Raising a lower bound with T1 and T2 operators, a few at a time: 8 electrons in 6 orbitals of hydrogen peroxide with its O1–O2–H4 angle at 140°, in a state of higher spin

Hydrogen peroxide (H₂O₂, SMILES OO, with its heavy atoms numbered from the left), with its O1–O2–H4 angle set to 140°. Bond lengths in Å: O1–O2 1.42; O2–H4 0.97. We keep 8 electrons in 6 localized RHF/cc-pVDZ orbitals, and freeze the other 10. Filled in the mean field: 1 = σ(O2–H4), 2 = sp(O1), 3 = σ(O1–O2), 4 = p(O1). Empty: 5 = σ*(O1–O2), 6 = σ*(O2–H4).

Let a_p and b_p remove an up and a down electron from orbital p, and E_pq = a_p†a_q + b_p†b_q. Then H = Σ h_pq E_pq + ½ Σ (pq|rs) (E_pq E_rs − δ_qr E_ps) is defined by these rounded integrals, with h_pq = h_qp and (pq|rs) = (qp|rs) = (rs|pq). Any others are set to zero. That can drop small repulsion integrals, apart from their mean field, which we add to h. With that and the rounding, this H is only a model of the active space. Energies are in millihartree.
h11 = −4101, h22 = −4747, h33 = −4691, h44 = −4370, h55 = −4117, h66 = −2532, h12 = −20, h13 = −339, h15 = 144, h16 = −491, h23 = −281, h25 = −177, h26 = −5, h35 = −333, h36 = 177, h56 = 83
(11|11) = 867, (11|22) = 286, (11|33) = 523, (11|44) = 292, (11|55) = 511, (11|66) = 695, (22|22) = 912, (22|33) = 529, (22|44) = 740, (22|55) = 599, (22|66) = 245, (33|33) = 732, (33|44) = 552, (33|55) = 705, (33|66) = 429, (44|44) = 796, (44|55) = 603, (44|66) = 253, (55|55) = 733, (55|66) = 419, (66|66) = 670
(13|13) = 46, (15|15) = 36, (16|16) = 159, (23|23) = 35, (24|24) = 107, (25|25) = 61, (34|34) = 26, (35|35) = 221, (36|36) = 28, (45|45) = 29, (56|56) = 21
(11|12) = −8, (11|13) = −17, (11|16) = 130, (11|23) = 9, (11|25) = 44, (11|26) = −4, (11|35) = −174, (11|36) = 12, (11|56) = 26, (22|12) = −2, (22|13) = 39, (22|15) = −15, (22|16) = 35, (22|23) = 9, (22|25) = −14, (22|26) = 2, (22|35) = 187, (22|36) = −30, (22|56) = −12, (33|13) = 63, (33|15) = −42, (33|16) = 106, (33|23) = 40, (33|25) = 64, (33|35) = −21, (33|36) = −47, (33|56) = 20, (44|13) = 36, (44|15) = −17, (44|16) = 39, (44|23) = 20, (44|25) = 8, (44|26) = 4, (44|35) = 179, (44|36) = −36, (44|56) = −8, (55|12) = −3, (55|13) = 51, (55|15) = −33, (55|16) = 117, (55|23) = 26, (55|25) = 46, (55|26) = 2, (55|35) = 13, (55|36) = −49, (55|56) = 22, (66|12) = −4, (66|13) = −39, (66|15) = 16, (66|16) = 23, (66|23) = 5, (66|25) = 33, (66|26) = −2, (66|35) = −132, (66|36) = 25, (66|56) = 24
(12|15) = 2, (12|16) = −3, (12|23) = 2, (12|25) = 2, (12|35) = 3, (13|15) = −38, (13|16) = 27, (13|23) = 8, (13|25) = 8, (13|35) = −5, (13|36) = −3, (13|56) = −12, (15|16) = −13, (15|23) = −3, (15|25) = −4, (15|26) = 2, (15|35) = 14, (15|36) = −6, (15|56) = 14, (16|25) = 12, (16|35) = −60, (16|36) = −37, (16|56) = 22, (23|25) = 43, (23|26) = −3, (23|35) = 18, (23|56) = −2, (24|34) = 22, (24|45) = 19, (25|26) = −4, (25|35) = −10, (25|36) = −3, (25|56) = 4, (26|36) = −2, (26|56) = 2, (34|45) = 26, (34|46) = −2, (35|56) = −28, (36|56) = −17, (45|46) = −2

Here we take a higher spin than the mean field has, and keep the same orbitals and geometry.

E₀ is the lowest energy of this finite-basis H for 8 electrons with total spin 1. ⟨H⟩ is linear in the moments γ_pq = ⟨E_pq⟩ and Γ(pq|rs) = ⟨E_pq E_rs⟩ − δ_qr γ_ps, the spin-free one- and two-electron reduced density matrices (RDMs). As H is real, we can take the state to be real, with γ_pq = γ_qp and Γ(pq|rs) = Γ(rs|pq) = Γ(qp|sr). Minimizing ⟨H⟩ over all values of the moments that meet a chosen set of necessary conditions is a semidefinite program, and gives a lower bound (the variational 2-RDM method, or bootstrap).

Our operators are the excitations E_pq, the triplet excitations M_pq = √6 b_p†a_q, the singlet pairs S_pq = b_q a_p + b_p a_q, the triplet pairs T_pq = √6 a_q a_p, the hole pairs S† and T†, and c_p = √2 a_p and c†. The square roots only clear fractions. Averaging a state over all directions of its spin leaves γ and Γ unchanged, so we always do so, for trial states too. Then γ and Γ determine the averages of our operators' products, through ⟨a_p†a_q⟩ = γ_pq/2, ⟨a_p†b_r†b_s a_q⟩ = [2Γ(pq|rs) + Γ(ps|rq)]/6 and ⟨a_p†a_r†a_s a_q⟩ = [Γ(pq|rs) − Γ(ps|rq)]/6, and the same with a and b exchanged.

The N-representability conditions that we impose are:
- Sum rules, two for the number of electrons and one for the total spin: Σ γ_pp = 8, Σ_r Γ(pq|rr) = 7γ_pq and Σ Γ(pq|qp) = −20.
- The square O†O has ⟨O†O⟩ ≥ 0 for every real combination O of the operators in a chosen basis, so that their moment matrix ⟨A†B⟩ is positive semidefinite. It has a block for each type of operator, and the constant 1 counts as type E. Complete blocks give the P (S, T), Q (S†, T†) and G (E, M) conditions.

For a cubic operator O, the three-body terms cancel in the anticommutator {O†, O} = O†O + OO†, which we take as its square. So ⟨{O†, O}⟩ ≥ 0 is one more condition on the same moments (Erdahl). Cubic operators in the basis get blocks of their own, with entries ⟨{A†, B}⟩. The blocks Ec and Ma hold the products E_pq c_r (spin 1/2) and M_pq a_r (spin 3/2), and if complete they give the T2 condition. Sc and Ta hold S_pq c_r (spin 1/2) and T_pq a_r (spin 3/2), and give T1. Not all are independent, as S_pq c_r + S_qr c_p + S_rp c_q = 0.

This H is small enough to diagonalize, so we do that first. To make a trial state, we take the main kets of the exact lowest state, and optimize and round their amplitudes. This trial state, which we don't normalize, gives an upper bound. In its kets, pq creates the singlet pair a_p†b_q† + a_q†b_p†, pp creates a_p†b_p†, and a lone p creates a_p†.
ψ = 500|11 22 33 4 5⟩ − 166|11 22 33 4 6⟩ + 91|11 22 55 3 4⟩ − 45|11 33 55 2 4⟩ − 38|11 22 35 4 6⟩ − 36|22 33 66 4 5⟩ − 25|16 22 33 4 5⟩ + 14|11 22 66 3 4⟩ − 12|22 33 66 1 4⟩ − 11|11 22 36 4 5⟩ + 11|11 22 55 4 6⟩ + 10|11 33 56 2 4⟩ − 10|13 22 66 4 5⟩ + 10|22 33 55 1 4⟩ + 8|16 22 55 3 4⟩ − 7|11 22 66 4 5⟩ − 7|22 55 66 3 4⟩ − 6|22 35 66 1 4⟩ − 4|11 22 45 3 6⟩ + 3|11 25 33 4 6⟩ − 3|11 33 66 2 4⟩ − 3|22 55 66 1 4⟩ + 3|33 55 66 2 4⟩ + |13 55 66 2 4⟩ + |25 33 66 1 4⟩
Its energy is U ≈ −21048.679, and its correlation energy, counted from the determinant of its most occupied natural orbitals, is 20. The orbitals hold 1.98, 1.99, 1.96, 1.00, 0.94 and 0.12 electrons, each rounded separately. By the gap we mean U minus the lower bound, and by a gain or loss a rise or fall of the lower bound. We also use E₀ to judge our progress and decide when to stop.

We start with every linear and quadratic operator in the basis. The bound is then −21056.82.

At each step we look for single operators or small groups that would rule out the current minimizer, and shortlist them, mainly by cheap estimates that use ψ. We try each candidate by solving again, and keep the one that raises the bound most per operator. Those that we show or work through are picked afterwards: the winner, and a sample that favours large gains and violations. Choices are made before rounding, and ties or very near ties are broken arbitrarily. Gains, losses and computed bounds follow from the rounded gaps, so a very small gain or loss shows as zero. Moments, matrix entries, weights and other diagnostics are each rounded from unrounded values, so they can disagree in the last digits, or show as zero when small. Numbers are computed in floating point unless they are called proved. Proved bounds are rounded outwards, and the windows between them come from the printed numbers, as do percentages. By the minimizer we mean the optimal moments, taken near their analytic centre if they aren't unique.

In tables, O combines the new operators, and perhaps some already in the basis, so that its square has a negative average at the minimizer.

Steps 1 to 4, showing only what we keep:
step | gap | add | O | ⟨{O†, O}⟩ | in ψ | gain
1 | 8.14 | E41c5, E41c6, E46c1 | E46c1 − 0.9 E41c6 − 0.3 E41c5 | −0.075 | 0.013 | 2.02
2 | 6.12 | E46c3 | E41c6 − E46c1 + 0.5 E46c3 + 0.4 E41c5 | −0.011 | 0.015 | 0.29
3 | 5.83 | E43c1 | E46c1 − 0.6 E41c6 − 0.2 E41c5 + 0.1 E43c1 | −0.0061 | 0.018 | 0.25
4 | 5.58 | S15c6, S26c1, S36c1, S56c1, S66c1 | S56c1 − 0.7 S15c6 − 0.7 S66c1 − 0.6 S36c1 + 0.2 S26c1 | −0.045 | 0.0092 | 0.70

The dual solution is a certificate: it writes ⟨H⟩ as the bound plus nonnegative terms, such as weighted squares. A term's slack is its value in ψ, so the slacks add up to the gap and show where the bound, or ψ, falls short. In a tight certificate, an operator's square can therefore have a large weight only if the operator nearly annihilates ψ. A certificate's split into squares isn't unique, so squares that we quote in different places can come from different splits. If a square averages to −v at the minimizer, forcing it up to zero should raise the bound by about kv²/2, where k is its stiffness. A new operator often gains more than that, since it allows other squares too. One extra solve gives the stiffness of every square: 1/k = gᵀ(∇²Φ)⁻¹g, where g is the gradient of that average with respect to the independent moments, and Φ = −μ Σ log det is the interior-point solver's barrier, summed over the blocks and scalar inequalities, at the central path's point with μ = gap/200.

Step 5. The gap is 4.88. We try 32 candidates, and show 10.
Slack in each block or other part of the certificate, leaving out any that rounds to zero: E 2.74, M 0.14, S 0.27, S† 1.22, T† 0.02, Ec 0.28, Sc 0.21.
Terms with most slack, taking at most one from each block: the square of E35 − 0.92 E33 − 0.7 E11 + 3.63 + … with weight 96 has 0.9; the square of S33† + 0.89 S35† + 0.54 S22† − 0.44 S36† + … with weight 71 has 0.5.
add | lowest eigenvector of the enlarged matrix | eigenvalue −v | eigenvector's square in ψ | k | kv²/2 | gain
E45c5 | 0.7 E46c1 − 0.6 E41c6 − 0.3 E46c3 − 0.07 E45c5 + … | −0.00050 | 0.0031 | 66000 | 0.01 | 0.03
E45c6 | 0.7 E46c1 − 0.6 E41c6 − 0.2 E46c3 − 0.08 E45c6 + … | −0.0012 | 0.0041 | 30000 | 0.02 | 0.05
S11c6 | 0.6 S56c1 − 0.5 S66c1 − 0.4 S15c6 − 0.05 S11c6 + … | −0.00093 | 0.0037 | 66000 | 0.03 | 0.05
S14c5, S14c6, S46c1, S46c3 | 0.7 S14c6 − 0.7 S46c1 + 0.3 S46c3 + 0.2 S14c5 | −0.021 | 0.0045 | 2200 | 0.49 | 0.47
S25c3, S33c5, S55c3 | S55c3 + 0.2 S33c5 + 0.2 S25c3 − 0.1 S56c1 + … | −0.019 | 0.010 | 1500 | 0.27 | 0.27
S25c3, S33c5, S55c3, S56c3 | 0.9 S55c3 − 0.3 S56c3 + 0.2 S33c5 + 0.2 S25c3 + … | −0.023 | 0.011 | 1600 | 0.42 | 0.44
S33c1 | 0.7 S56c1 − 0.5 S15c6 − 0.4 S36c1 + 0.023 S33c1 + … | −0.0031 | 0.0039 | 22000 | 0.11 | 0.14
S33c6, S35c6, S55c6, S66c5 | 0.5 S15c6 − 0.5 S35c6 − 0.4 S56c1 + 0.4 S36c1 + … | −0.013 | 0.0036 | 5600 | 0.47 | 0.63
S44c6 | 0.9 S44c6 + 0.2 S56c1 − 0.2 S66c1 − 0.2 S15c6 + … | −0.00075 | 0.00052 | 670 | <0.01 | 0.00
S55c1 | 0.6 S36c1 − 0.5 S56c1 + 0.4 S66c1 + 0.3 S55c1 + … | −0.0073 | 0.0040 | 4600 | 0.12 | 0.16
We keep S33c6, S35c6, S55c6 and S66c5.

Step 6. The gap is 4.25. We try 29 candidates, and show 8.
(a) The minimizer has Γ(33|55) = 1.77 (1.82 in ψ). For A = S55c3, B = S33c5 and C = S25c3,
⟨{A†, A}⟩ = 8 − 4γ33 − 8γ55 + 4Γ(33|55) + 4Γ(55|55) = 0.133
⟨{A†, B}⟩ = 4γ35 − 4Γ(33|35) − 4Γ(35|55) = −0.586, ⟨{B†, B}⟩ = 8 − 8γ33 − 4γ55 + 4Γ(33|33) + 4Γ(33|55) = 3.40
⟨{A†, C}⟩ = −4γ25 + 2Γ(25|33) + 4Γ(25|55) = −0.287, ⟨{B†, C}⟩ = 2γ23 − 2Γ(23|33) − 2Γ(23|55) − 2Γ(25|53) = −0.03, ⟨{C†, C}⟩ = 4 − 2γ22 − 2γ33 − 2γ55 + Γ(22|33) + 2Γ(22|55) + 2Γ(25|52) + Γ(33|55) = 1.75
So O = A + 0.2B + 0.17C has ⟨{O†, O}⟩ = −0.014, against 0.015 in ψ.
Adding S25c3, S33c5 and S55c3 would give the enlarged matrix the lowest eigenvalue −0.026, whose eigenvector's square has stiffness 1400, which suggests a gain of 0.47. They gain 0.49, and separately they gain 0.02, 0.04 and 0.01.
(b) The minimizer has Γ(33|55) = 1.77 (1.82 in ψ). For A = S55c3, B = S33c6, C = S25c3 and D = S55c6,
⟨{A†, A}⟩ = 8 − 4γ33 − 8γ55 + 4Γ(33|55) + 4Γ(55|55) = 0.133
⟨{A†, B}⟩ = −4Γ(35|65) = 0.203, ⟨{B†, B}⟩ = 8 − 8γ33 − 4γ66 + 4Γ(33|33) + 4Γ(33|66) = 0.459
⟨{A†, C}⟩ = −4γ25 + 2Γ(25|33) + 4Γ(25|55) = −0.287, ⟨{B†, C}⟩ = −2Γ(23|56) − 2Γ(26|53) = 0.011, ⟨{C†, C}⟩ = 4 − 2γ22 − 2γ33 − 2γ55 + Γ(22|33) + 2Γ(22|55) + 2Γ(25|52) + Γ(33|55) = 1.75
⟨{A†, D}⟩ = −4γ36 + 4Γ(36|55) = 0.029, ⟨{B†, D}⟩ = 4Γ(35|35) = −0.143, ⟨{C†, D}⟩ = 2Γ(25|36) = 0.00, ⟨{D†, D}⟩ = 8 − 8γ55 − 4γ66 + 4Γ(55|55) + 4Γ(55|66) = 0.51
So O = A − 0.5B + 0.2C − 0.2D has ⟨{O†, O}⟩ = −0.022, against 0.026 in ψ.
Adding S25c3 and S55c3 would give eigenvalue −0.020 and stiffness 1300, so we expect 0.26. They gain 0.28, and separately they gain 0.02 and 0.01.
Gains from other candidates: E41c3 → 0.05; E45c6 → 0.04; S13c5 → 0.05; S15c3 → 0.04; S16c3 → 0.06; S55c1 → 0.01.
We keep S25c3, S33c5 and S55c3. To see why S55c3 and S33c5 go together, note that S55c3|11 22 55 3 4⟩ = −S33c5|11 22 33 4 5⟩. These kets have amplitudes 91 and 500 in ψ, so they cancel in S55c3 + 0.18 S33c5. Its square averages to 0.068 in ψ, against 0.18 for S55c3 alone. The new certificate has S33c5 in the square of S55c3 − 0.25 S35c6 − 0.17 S56c1 + 0.15 S33c5 + …, with weight 29, and its cross terms with S33c5 supply −34 of the coefficient −42 of Γ(33|35) in ⟨H⟩.

Step 7. The gap is 3.76. We try 32 candidates, and show 8.
add | eigenvector | −v | in ψ | k | kv²/2 | gain
E41c3 | 0.7 E46c1 − 0.7 E41c6 − 0.2 E41c5 + 0.024 E41c3 + … | −0.00069 | 0.0032 | 100000 | 0.02 | 0.05
E46c6 | 0.8 E46c1 − 0.5 E41c6 − 0.2 E41c5 − 0.024 E46c6 + … | −0.00038 | 0.0040 | 63000 | <0.01 | 0.01
S11c5 | 0.5 S66c1 − 0.4 S55c3 − 0.4 S56c1 − 0.014 S11c5 + … | −0.00050 | 0.0025 | 94000 | 0.01 | 0.03
S13c5, S13c6 | 0.7 S13c6 + 0.4 S35c6 − 0.3 S33c6 + 0.3 S13c5 + … | −0.0069 | 0.0032 | 6200 | 0.15 | 0.34
S13c5, S13c6, S66c3 | 0.6 S13c6 + 0.4 S35c6 − 0.3 S55c3 + 0.3 S66c3 + … | −0.011 | 0.0019 | 5600 | 0.34 | 0.59
S35c1 | 0.7 S56c1 + 0.4 S36c1 − 0.4 S15c6 + 0.2 S35c1 + … | −0.0051 | 0.0050 | 4400 | 0.06 | 0.08
S55c1 | 0.5 S35c6 + 0.5 S56c1 − 0.4 S15c6 + 0.3 S55c1 + … | −0.0037 | 0.0051 | 6600 | 0.05 | 0.12
S55c2 | 0.9 S55c3 − 0.2 S35c6 + 0.1 S25c3 − 0.04 S55c2 + … | −0.00035 | 0.0082 | 41000 | <0.01 | 0.01
We keep S13c5, S13c6 and S66c3. Note that S13c6|11 22 33 4 6⟩ = S13c5|11 22 33 4 5⟩. These kets have amplitudes −166 and 500 in ψ, so they cancel in S13c6 + 0.33 S13c5. Its square averages to 0.016 in ψ, against 0.21 for S13c6 alone. The new certificate has S13c5 in the square of S13c6 − 0.51 S56c1 − 0.41 S33c6 + 0.33 S13c5 + …, with weight 40, and its cross terms with S13c5 supply 26 of the coefficient 52 of Γ(11|56) in ⟨H⟩.

Step 8. The gap is 3.17. We try 29 candidates, and show 8.
Terms with most slack: the square of E11 − 0.98 E35 + 0.81 E66 − 3.16 + … with weight 218 has 0.6; the square of S34† − 0.17 S14† + 0.12 S45† + 0.06 S24† + … with weight 115 has 0.33.
add | eigenvector | −v | in ψ | k | kv²/2 | gain
E41c3 | 0.7 E41c6 − 0.7 E46c1 + 0.2 E41c5 − 0.03 E41c3 + … | −0.00082 | 0.0033 | 120000 | 0.04 | 0.06
S11c6 | 0.6 S15c6 + 0.5 S66c1 − 0.3 S35c6 + 0.07 S11c6 + … | −0.0010 | 0.0020 | 55000 | 0.03 | 0.06
S22c3 | 0.9 S55c3 + 0.2 S15c6 + 0.2 S25c3 + 0.011 S22c3 + … | −0.00086 | 0.0061 | 84000 | 0.03 | 0.04
S33c2 | 0.9 S55c3 + 0.2 S25c3 + 0.2 S33c5 + 0.017 S33c2 + … | −0.0022 | 0.0048 | 71000 | 0.17 | 0.10
S35c1 | 0.5 S36c1 − 0.4 S13c6 + 0.4 S56c1 + 0.2 S35c1 + … | −0.0014 | 0.0033 | 12000 | 0.01 | 0.03
S36c5 | 0.8 S55c3 + 0.5 S36c5 + 0.2 S33c5 + 0.2 S25c3 + … | −0.0036 | 0.0069 | 6800 | 0.04 | 0.07
S55c2 | 0.9 S55c3 + 0.2 S15c6 + 0.2 S33c5 − 0.05 S55c2 + … | −0.00046 | 0.0062 | 86000 | 0.01 | 0.02
S56c3 | 0.8 S55c3 − 0.5 S56c3 − 0.2 S35c6 + 0.2 S25c3 + … | −0.0035 | 0.0074 | 5700 | 0.03 | 0.07
We keep S33c2, which takes three electrons from sp(O1) and σ(O1–O2).

Step 9. The gap is 3.07. We try 34 candidates, and show 10.
add | eigenvector | −v | in ψ | k | kv²/2 | gain
E41c3 | 0.7 E41c6 − 0.7 E46c1 + 0.2 E41c5 − 0.03 E41c3 + … | −0.00083 | 0.0033 | 120000 | 0.04 | 0.06
E46c6 | 0.8 E46c1 − 0.6 E41c6 − 0.2 E41c5 − 0.017 E46c6 + … | −0.00019 | 0.0040 | 83000 | <0.01 | 0.01
S11c5 | 0.6 S15c6 + 0.6 S66c1 − 0.3 S35c6 − 0.03 S11c5 + … | −0.0015 | 0.0019 | 36000 | 0.04 | 0.07
S11c6 | 0.6 S15c6 + 0.5 S66c1 − 0.3 S35c6 + 0.07 S11c6 + … | −0.0010 | 0.0018 | 53000 | 0.03 | 0.05
S33c1 | 0.8 S55c3 + 0.4 S56c1 − 0.3 S13c6 + 0.01 S33c1 + … | −0.00027 | 0.0036 | 96000 | <0.01 | 0.01
S36c5 | 0.8 S55c3 + 0.5 S36c5 + 0.2 S33c5 + 0.2 S25c3 + … | −0.0038 | 0.0054 | 6800 | 0.05 | 0.07
S55c1 | 0.8 S55c3 + 0.4 S35c6 + 0.3 S55c1 + 0.2 S25c3 + … | −0.0022 | 0.0069 | 13000 | 0.03 | 0.05
S55c1, S56c3 | 0.7 S55c3 − 0.5 S56c3 + 0.3 S55c1 + 0.2 S33c5 + … | −0.0068 | 0.0076 | 3400 | 0.08 | 0.12
S55c2 | 0.9 S55c3 + 0.3 S15c6 + 0.2 S33c5 − 0.03 S55c2 + … | −0.00022 | 0.0045 | 110000 | <0.01 | 0.01
S56c3 | 0.8 S55c3 − 0.5 S56c3 + 0.2 S25c3 + 0.2 S33c5 + … | −0.0038 | 0.0060 | 5600 | 0.04 | 0.07
We keep S11c5, which takes three electrons from σ(O2–H4) and σ*(O1–O2).

Step 10. The gap is 3.00. We try 36 candidates, and show 9.
The minimizer has γ44 = 1.019 (1.000 in ψ) and Γ(14|41) = −1.011 (−0.993 in ψ; coefficient 0 in ⟨H⟩). For A = S14c6, B = S46c1 and C = S14c5,
⟨{A†, A}⟩ = 4 − 2γ11 − 2γ44 − 2γ66 + 2Γ(11|44) + Γ(11|66) + 2Γ(14|41) + Γ(44|66) = 0.1079
⟨{A†, B}⟩ = −2 + γ11 + γ44 + γ66 − Γ(11|44) − Γ(14|41) + Γ(16|61) − Γ(44|66) − Γ(46|64) = 0.0078, ⟨{B†, B}⟩ = 4 − 2γ11 − 2γ44 − 2γ66 + Γ(11|44) + Γ(11|66) + 2Γ(44|66) + 2Γ(46|64) = 0.008
⟨{A†, C}⟩ = −2γ56 + Γ(11|56) + Γ(44|56) = −0.308, ⟨{B†, C}⟩ = γ56 + Γ(15|61) − Γ(44|56) − Γ(45|64) = 0.010, ⟨{C†, C}⟩ = 4 − 2γ11 − 2γ44 − 2γ55 + 2Γ(11|44) + Γ(11|55) + 2Γ(14|41) + Γ(44|55) = 0.918
So O = A − 0.9B + 0.3C has ⟨{O†, O}⟩ = −0.0072, against 0.014 in ψ.
Adding S14c5, S14c6 and S46c1 would give eigenvalue −0.0046 and stiffness 3300, so we expect 0.03. They gain 0.05, though none of them helps alone.
Other candidates:
add | eigenvector | −v | in ψ | k | kv²/2 | gain
E41c3 | 0.7 E41c6 − 0.7 E46c1 + 0.2 E41c5 − 0.025 E41c3 + … | −0.00076 | 0.0032 | 130000 | 0.04 | 0.06
E45c6 | 0.8 E46c1 − 0.6 E41c6 − 0.2 E41c5 − 0.06 E45c6 + … | −0.00052 | 0.0040 | 52000 | 0.01 | 0.02
E46c6 | 0.8 E46c1 − 0.6 E41c6 − 0.2 E41c5 − 0.022 E46c6 + … | −0.00031 | 0.0040 | 56000 | <0.01 | 0.01
S15c3 | 0.5 S36c1 + 0.3 S33c6 − 0.3 S13c6 − 0.2 S15c3 + … | −0.0017 | 0.0027 | 14000 | 0.02 | 0.04
S36c5 | 0.8 S55c3 + 0.5 S36c5 + 0.2 S35c6 + 0.2 S33c5 + … | −0.0035 | 0.0052 | 6700 | 0.04 | 0.07
S36c5, S55c1 | 0.7 S55c3 + 0.4 S36c5 + 0.3 S35c6 + 0.2 S55c1 + … | −0.0056 | 0.0057 | 5000 | 0.08 | 0.11
S45c1, S46c1, S46c3 | 0.9 S46c1 + 0.3 S45c1 − 0.3 S46c3 | −0.0022 | 0.0054 | 4000 | 0.01 | 0.01
S56c3 | 0.8 S55c3 − 0.5 S56c3 + 0.2 S25c3 + 0.2 S33c5 + … | −0.0036 | 0.0058 | 5500 | 0.04 | 0.07
We keep S36c5, which takes three electrons from σ(O1–O2), σ*(O1–O2) and σ*(O2–H4). Since S36c5 takes an electron from the nearly empty σ*(O2–H4), and its adjoint puts an electron into the nearly full σ(O1–O2), both nearly annihilate ψ, and its square averages to only 0.018 there. The new certificate has S36c5 in the square of S55c3 − 0.26 S13c6 + 0.24 S15c6 + 0.23 S36c5 − 0.19 S66c3 + …, with weight 43, and its cross terms with S36c5 supply 32 of the coefficient 166 of γ56 in ⟨H⟩.

Step 11. The gap is 2.929. We try 35 candidates, and show 10.
The minimizer has γ44 = 1.017 (1.000 in ψ) and Γ(46|64) = −0.122 (−0.111 in ψ; coefficient 0 in ⟨H⟩). For A = S46c1, B = S45c1 and C = S46c3,
⟨{A†, A}⟩ = 4 − 2γ11 − 2γ44 − 2γ66 + Γ(11|44) + Γ(11|66) + 2Γ(44|66) + 2Γ(46|64) = 0.0080
⟨{A†, B}⟩ = −2γ56 + Γ(11|56) + 2Γ(44|56) + 2Γ(45|64) = −0.0214, ⟨{B†, B}⟩ = 4 − 2γ11 − 2γ44 − 2γ55 + Γ(11|44) + Γ(11|55) + 2Γ(44|55) + 2Γ(45|54) = 0.084
⟨{A†, C}⟩ = −2γ13 + Γ(13|44) + Γ(13|66) = 0.0111, ⟨{B†, C}⟩ = Γ(13|56) = 0.0085, ⟨{C†, C}⟩ = 4 − 2γ33 − 2γ44 − 2γ66 + Γ(33|44) + Γ(33|66) + 2Γ(44|66) + 2Γ(46|64) = 0.046
So O = A + 0.3B − 0.3C has ⟨{O†, O}⟩ = −0.0013, against 0.0065 in ψ.
Adding S45c1, S46c1 and S46c3 would give eigenvalue −0.0011 and stiffness 4400, so we expect 0.003. They gain 0.003, though none of them helps alone.
Other candidates:
add | eigenvector | −v | in ψ | k | kv²/2 | gain
E41c3 | 0.7 E41c6 − 0.7 E46c1 + 0.2 E41c5 − 0.03 E41c3 + … | −0.00085 | 0.0032 | 120000 | 0.043 | 0.058
E45c6 | 0.7 E46c1 − 0.6 E41c6 − 0.2 E41c5 − 0.05 E45c6 + … | −0.00033 | 0.0039 | 72000 | 0.004 | 0.011
S11c3 | 0.7 S55c3 − 0.3 S66c3 − 0.3 S66c1 − 0.03 S11c3 + … | −0.00088 | 0.0033 | 24000 | 0.009 | 0.026
S15c3 | 0.6 S36c1 + 0.4 S55c3 + 0.3 S36c5 − 0.2 S15c3 + … | −0.0023 | 0.0016 | 13000 | 0.034 | 0.045
S22c3 | 0.9 S55c3 + 0.2 S36c5 + 0.2 S25c3 + 0.01 S22c3 + … | −0.00083 | 0.0039 | 100000 | 0.034 | 0.042
S25c1 | 0.6 S13c6 − 0.5 S56c1 + 0.3 S15c6 + 0.05 S25c1 + … | −0.00038 | 0.0020 | 100000 | 0.007 | 0.021
S33c1 | 0.8 S55c3 + 0.4 S56c1 − 0.2 S36c1 + 0.012 S33c1 + … | −0.00041 | 0.0030 | 84000 | 0.007 | 0.019
S35c1 | 0.6 S36c1 + 0.4 S55c3 + 0.3 S33c6 + 0.2 S35c1 + … | −0.0025 | 0.0017 | 12000 | 0.038 | 0.045
S55c1 | 0.6 S55c3 + 0.4 S35c6 − 0.4 S15c6 + 0.3 S55c1 + … | −0.0020 | 0.0044 | 15000 | 0.030 | 0.037
We keep E41c3, which takes two electrons from σ(O2–H4) and σ(O1–O2) and puts one into p(O1).

Step 12. The gap is 2.871. We try 35 candidates, and show 5.
Slack by part: E 1.23, M 0.09, S 0.07, S† 0.71, T† 0.05, Ec 0.24, Sc 0.48.
Gains from some candidates: E45c6 → 0.015; S11c3 → 0.025; S15c3 → 0.050; S22c3 → 0.042; S35c1 → 0.050.
A larger group can help where its members can't. So when progress is slow, we may also add many of a block's operators at once, and repeatedly drop those that the certificate needs least. Of the groups along the way that are small enough for one step (never over 14) and keep over 15% of the gain that the pruning starts with, we take the one that gains most per operator. Blocks that are hardly violated or lack fewer than four operators are left out. A dash means that the operators added gain too little to be worth pruning, or that pruning left no such group. In blocks Ec, Ma and Sc the pruning starts from only 64 of the missing operators.
block | lowest eigenvalue if complete | missing operators | gain from all | group left by pruning | its gain | per operator
Ec | −0.027 | 210 | 2.159 | E31c3, E31c6, E36c1, E51c5, E51c6, E53c1, E56c1, E66c1 | 0.300 | 0.038
Ma | −0.0020 | 90 | 0.092 | – | – | –
Sc | −0.022 | 72 | 1.267 | S11c3, S33c1, S35c1, S55c1 | 0.263 | 0.066
Ta | −0.00025 | 20 | 0.000 | – | – | –
We keep S11c3, S33c1, S35c1 and S55c1.

Step 13. The gap is 2.608. We try 40 candidates, and show 7.
Gains from some candidates: E43c6 → 0.019; E46c2 → 0.007; S14c5, S14c6 and S46c1 → 0.018; S22c3 → 0.038; S22c5, S23c5 and S55c2 → 0.110; S23c1 → 0.036; S55c2 → 0.020.
We again add many operators at once and prune them. In blocks Ec, Ma and Sc the pruning starts from only 64 of the missing operators.
block | lowest eigenvalue if complete | missing operators | gain from all | group left by pruning | its gain | per operator
Ec | −0.022 | 210 | 1.954 | E11c3, E31c3, E31c6, E36c1, E51c5, E51c6, E53c1, E56c1, E56c3, E66c1 | 0.279 | 0.028
Ma | −0.0030 | 90 | 0.073 | – | – | –
Sc | −0.022 | 68 | 1.004 | S14c5, S14c6, S33c4, S45c1, S45c6, S46c1, S46c3, S55c4, S66c4 | 0.417 | 0.046
Ta | −0.00034 | 20 | 0.000 | – | – | –
We keep S14c5, S14c6, S33c4, S45c1, S45c6, S46c1, S46c3, S55c4 and S66c4.

At steps 3, 4 and 8 we also tried adding many operators at once and pruning them, but got no better small group. With 37 operators added, the bound is −21050.870 and the gap is 2.191. We stop here to keep the program small.

To judge what completing one block would gain, we can add up kv²/2 over the negative eigenvectors that it would have at the last minimizer:
block | lowest eigenvalue | Σ kv²/2 | gain
Ec | −0.010 | 1.6 | 1.537
Ma | −0.0015 | 0.021 | 0.039
Sc | −0.0075 | 0.30 | 0.587
Ta | 0.0023 | 0 | 0.000
Completing every cubic block would leave a gap of 0.560.

To see which of the first 12 choices still matter, we take each out of the final basis in turn:
operators | gain when added | loss if removed now
E41c5, E41c6, E46c1 | 2.02 | 0.008
E46c3 | 0.29 | 0.008
E43c1 | 0.25 | 0.008
S15c6, S26c1, S36c1, S56c1, S66c1 | 0.70 | 2.40
S33c6, S35c6, S55c6, S66c5 | 0.63 | 0.497
S25c3, S33c5, S55c3 | 0.49 | 0.400
S13c5, S13c6, S66c3 | 0.59 | 0.309
S33c2 | 0.10 | 0.061
S11c5 | 0.07 | 0.157
S36c5 | 0.07 | 0.038
E41c3 | 0.058 | 0.007
S11c3, S33c1, S35c1, S55c1 | 0.263 | 0.191

Call an orbital full if it holds over 1.5 electrons in ψ, empty if under 0.5, and otherwise half-full. This is what the bound loses when a whole class of operators is taken out of the basis, leaving aside the constant and any linear operators:
block | takes electrons from | puts them into | operators | loss
Ec | full, full | half-full | 2 | 0.008
Ec | full, half-full | half-full | 1 | 0.008
Ec | empty, full | half-full | 3 | 0.008
Sc | full, full, full | – | 3 | 0.204
Sc | full, full, half-full | – | 6 | 0.702
Sc | empty, full, full | – | 4 | 0.784
Sc | full, half-full, half-full | – | 4 | 1.38
Sc | empty, full, half-full | – | 7 | 2.53
Sc | empty, half-full, half-full | – | 2 | 0.400
Sc | half-full, half-full, half-full | – | 1 | 0.194
Sc | empty, empty, full | – | 2 | 0.767
Sc | empty, empty, half-full | – | 2 | 0.408

The sum-of-squares certificate for the conditions that we chose, rounded to rational numbers and verified in exact arithmetic, proves E₀ ≥ −21050.871. These are some of its main squares:
weight | operator | slack
72 | S66c1 + 0.44 S15c6 + 0.27 S55c3 + 0.23 S36c1 + … | 0.11
48 | S56c1 − 0.69 S15c6 − 0.4 S36c1 − 0.37 S13c6 + … | 0.15
25 | S14c6 − 0.93 S46c1 + 0.89 S46c3 + 0.57 S45c6 + … | 0.22
23 | S55c3 − 0.3 S66c3 + 0.29 S36c5 + 0.18 S25c3 + … | 0.11
16 | S66c3 − 0.59 S36c5 − 0.58 S15c6 + 0.54 S55c1 + … | 0.08
14 | S13c6 − 0.77 S36c1 + 0.7 S35c6 − 0.68 S33c6 + … | 0.03
Since S35c6 takes an electron from the nearly empty σ*(O2–H4), and its adjoint puts an electron into the nearly full σ(O1–O2), both nearly annihilate ψ, and its square averages to only 0.044 there.

With the trial state, we have proved −21050.871 ≤ E₀ ≤ −21048.678, a window of 2.193, or 11% of ψ's correlation energy. Our earlier diagonalization gave E₀ ≈ −21048.846, so the lower bound is off by 2.025 and the upper by 0.168.